Boundary terms in a cluster bound for the ionic Hubbard model on a chain with four-rings and three sites per cell at n = 2/3

Spin-½ electrons move on an infinite one-dimensional lattice with sites A, B and C in each cell. Each cell's bonds, with the far end's cell offset in brackets, are of three types:
  α: A–B
  β: B–C
  γ: A–B(1), B–A(1)
Coordination numbers are 3 for A, 4 for B, and 1 for C.

  H = −Σ_bonds t T_ij + Σ_sites [U d_i + ε n_i],

with T_ij = Σ_σ (c†_iσ c_jσ + h.c.), n_i = n_i↑ + n_i↓ and d_i = n_i↑ n_i↓. Here t = 1 and U = 8; ε = 1 on A and C; ε = −1 on B. There are n = 2/3 electrons per site, or 2 per cell, and e is the ground-state energy per site.

Take the cluster A0 B0 A1 B1 C1 A2, with sites numbered 1 to 6 in that order. Sites are named by position, so B1 is site B of cell 1. Which equalities between the means of equivalent operators raise its lower bound on e most, once the weights of H's own terms are optimized?

Bounds are rounded outwards (lower ones down, upper ones up). Gaps and percentages come from the printed numbers.

Averaging a ground state over the lattice's symmetries keeps its energy and gives equivalent terms equal means. So if a cluster operator h has the same total coefficient, for each type of term, as one cell of H − μ Σ n_i, then 3e − 2μ = ⟨h⟩, which is at least the lowest level λ of h over all sectors of particle number and Sᶻ. Each bound has its own best μ, and a cluster's means refer to a mixture of the lowest states of h with the right density. The cluster has the bonds α 12 34, β 45, γ 14 23 46. Equal weights give
  h = −0.5(T_12 + T_34) − T_45 − (2/3)(T_14 + T_23 + T_46) + (8/3)(d_1 + d_3 + d_6) + 4(d_2 + d_4) + 8 d_5 + (1/3)(n_1 + n_3 + n_6) − 0.5(n_2 + n_4) + n_5 − μ[(1/3)(n_1 + n_3 + n_6) + 0.5(n_2 + n_4) + n_5],
and e ≥ −0.8664 at μ ≈ 1.05. The largest sector has 400 states. Some of the means that should agree are (uncertified)
  n_1 0.454, n_3 0.641, n_6 0.551;
  d_2 0.064, d_4 0.111;
  T_12 0.877, T_34 0.372;
  T_14 0.702, T_23 1.132, T_46 1.068.
The optimized weights, at μ = 1.23, round to
  h = −0.11 T_12 − 0.89 T_34 − T_45 − T_14 − 0.14 T_23 − 0.86 T_46 + 3.32 d_1 + 2.56 d_3 + 2.12 d_6 + 0.51 d_2 + 7.49 d_4 + 8 d_5 − 0.12 n_1 − 0.04 n_3 − 0.07 n_6 − 0.09 n_2 − 2.14 n_4 − 0.23 n_5.
With 0, 1, 2, … electrons the lowest levels are about 0.00, −3.27, −4.61, −4.760, −4.762, −4.62, −4.30, −3.78, −1.76, 0.76, 4.27, 10.43, 18.62. The proved minimum gives e ≥ [−4.7620 + 1.23 × 2]/3 ≥ −0.7674. A separate certificate, not shown, has less rounded coefficients, and its own minimum over all particle numbers gives −0.7673.

Upper bounds come from trial states. Uncorrelated sites, filled at random so as to minimize just the on-site terms, have energy 0. A Hartree–Fock state in a doubled cell (local spins up to 0.42, hardly any net spin) gives e ≤ −0.4471. Matrix-product states of bond dimension 16, 40 and 100 give e ≤ −0.6340, −0.6542 and −0.6585. A gap is the distance from a lower bound to −0.6585, relative to the energy 0.6585 gained over the uncorrelated sites.

If operators F and G are equivalent in the lattice, a multiple of F − G may be added to h, and the best one forces ⟨F⟩ = ⟨G⟩. We write S_i for the spin at i, X_ij = Σ_σ (c†_iσ c_jσ + h.c.) n_i,−σ, Y_ij = Σ_σ (c†_iσ c_jσ + h.c.)(n_i,−σ − n_j,−σ)², S_ij = ½ c†_i σ c_j + h.c. (σ being the Pauli matrices) and R_kij = c†_k↑ c†_k↓ (c_i↓ c_j↑ + c_j↓ c_i↑) + h.c. For the five types of operator whose means disagree most, among simple ones on up to three orbitals, imposing just the most violated relation gives
  T_13 − T_36, with mean 0.820: e ≥ −0.7473;
  n_2 T_13 − n_4 T_36, with mean 0.802: e ≥ −0.7462;
  T_56 − T_15, with mean 0.702: e ≥ −0.7529;
  n_4 T_56 − n_4 T_15, with mean 0.653: e ≥ −0.7529;
  n_5 T_13 − n_5 T_36, with mean 0.476: e ≥ −0.7478.
Each step below makes such trials and keeps the best, reoptimizing all coefficients. An arrow is a translation, and ~ another symmetry.
step | F | G | their sites | ⟨F⟩, ⟨G⟩ before | both after | lower bound | its rise as a share of the starting gap
1 | n_2 T_13 | n_4 T_36 | B0 A0 A1 → B1 A1 A2 | 0.699, −0.103 | 0.252 | −0.7462 | 19%
2 | R_213 | R_436 | B0 A0 A1 → B1 A1 A2 | 0.174, 0.096 | 0.108 | −0.7421 | 3.8%
3 | S_1·S_2 | S_3·S_4 | A0 B0 → A1 B1 | −0.026, −0.078 | −0.070 | −0.7403 | 1.7%
4 | S_2·S_3 | S_4·S_6 | B0 A1 → B1 A2 | −0.093, −0.143 | −0.137 | −0.7392 | 1.0%
5 | n_1 T_56 | n_6 T_15 | A0 C1 A2 ~ A2 A0 C1 | 0.278, 0.195 | 0.234 | −0.7385 | 0.6%
6 | X_64 | X_32 | A2 B1 → A1 B0 | 0.143, 0.114 | 0.133 | −0.7372 | 1.2%
7 | X_31 | X_36 | A1 A0 ~ A1 A2 | 0.078, 0.038 | 0.062 | −0.7357 | 1.4%
8 | n_1 T_34 | n_3 T_12 | A0 A1 B1 ~ A1 A0 B0 | 0.280, 0.237 | 0.265 | −0.7351 | 0.6%
9 | Y_34 | Y_12 | A1 B1 → A0 B0 | 0.285, 0.256 | 0.282 | −0.7347 | 0.4%
10 | Y_14 | Y_23 | A0 B1 ~ B0 A1 | 0.437, 0.407 | 0.431 | −0.7342 | 0.5%
11 | S_2·S_13 | S_4·S_36 | B0 A0 A1 → B1 A1 A2 | −0.159, −0.185 | −0.179 | −0.7339 | 0.3%
12 | S_5·S_14 | S_5·S_46 | C1 A0 B1 ~ C1 B1 A2 | −0.152, −0.174 | −0.162 | −0.7336 | 0.3%

At step 2 the largest mismatch, 0.138 between T_56 and T_15, would have gained 0.0007, against 0.0041 for the one kept.

Optimizing the weights of H's terms imposes 9 relations and gives −0.7673. Whole families, with P_ij = c†_i↑ c†_i↓ c_j↓ c_j↑ + h.c., add to that:
family | more relations | lower bound | share of that gap closed
+ S_k·S_ij | 18 | −0.7404 | 25%
+ n_k T_ij | 18 | −0.7423 | 23%
+ X_ij | 13 | −0.7428 | 23%
+ n_k S_i·S_j | 18 | −0.7435 | 22%
+ R_kij | 18 | −0.7455 | 20%
+ d_k T_ij | 18 | −0.7458 | 20%
+ T_ij | 2 | −0.7464 | 19%
+ Y_ij | 5 | −0.7501 | 16%
+ S_i·S_j | 5 | −0.7521 | 14%
+ P_ij | 5 | −0.7524 | 14%
+ n_i d_j | 13 | −0.7582 | 8.4%
+ n_i n_j | 5 | −0.7614 | 5.4%
+ d_k S_i·S_j | 18 | −0.7617 | 5.1%
+ n_k n_i n_j | 5 | −0.7627 | 4.2%
+ d_i d_j | 5 | −0.7668 | 0.5%
+ the families on up to two orbitals together | 53 | −0.7326 | 32%
The first eight families' largest mismatches at the optimized weights are S_6·S_34 −0.007 against S_3·S_12 −0.269; n_2 T_13 0.699 against n_4 T_36 −0.103; X_31 0.129 against X_36 0.027; n_4 S_1·S_5 0.027 against n_4 S_5·S_6 −0.103; R_314 0.126 against R_346 0.028; d_4 T_13 0.035 against d_4 T_36 −0.038; T_13 0.846 against T_36 0.026; Y_13 0.247 against Y_36 0.041.
The last row took 4 s from a warm start, and the twelve chosen relations reach 97% of its gain over their starting point.

The gap 0.0741 of the best bound splits among the terms of H by the difference of their uncertified means:
term | coefficient per site | mean in the bound | in the best trial state | part of the gap
d_i on A | 8/3 | 0.0125 | 0.0105 | −0.005
n_i on A | 1/3 | 0.5236 | 0.4896 | −0.011
d_i on B | 8/3 | 0.0765 | 0.0747 | −0.005
n_i on B | −1/3 | 0.8820 | 0.9002 | −0.006
d_i on C | 8/3 | 0.0048 | 0.0069 | 0.006
n_i on C | 1/3 | 0.5945 | 0.6103 | 0.005
T_ij on α bonds | −1/3 | 0.6069 | 0.5786 | 0.009
T_ij on β bonds | −1/3 | 0.8890 | 1.0027 | −0.038
T_ij on γ bonds | −2/3 | 0.8442 | 0.6654 | 0.119

Result: −0.7326 ≤ e ≤ −0.6585, a gap of 11%. The lower bound comes from adding the families on up to two orbitals together, by a separate certificate that is not shown. The best mean-field energy found, −0.4471, is too high by 0.2114 to 0.2855.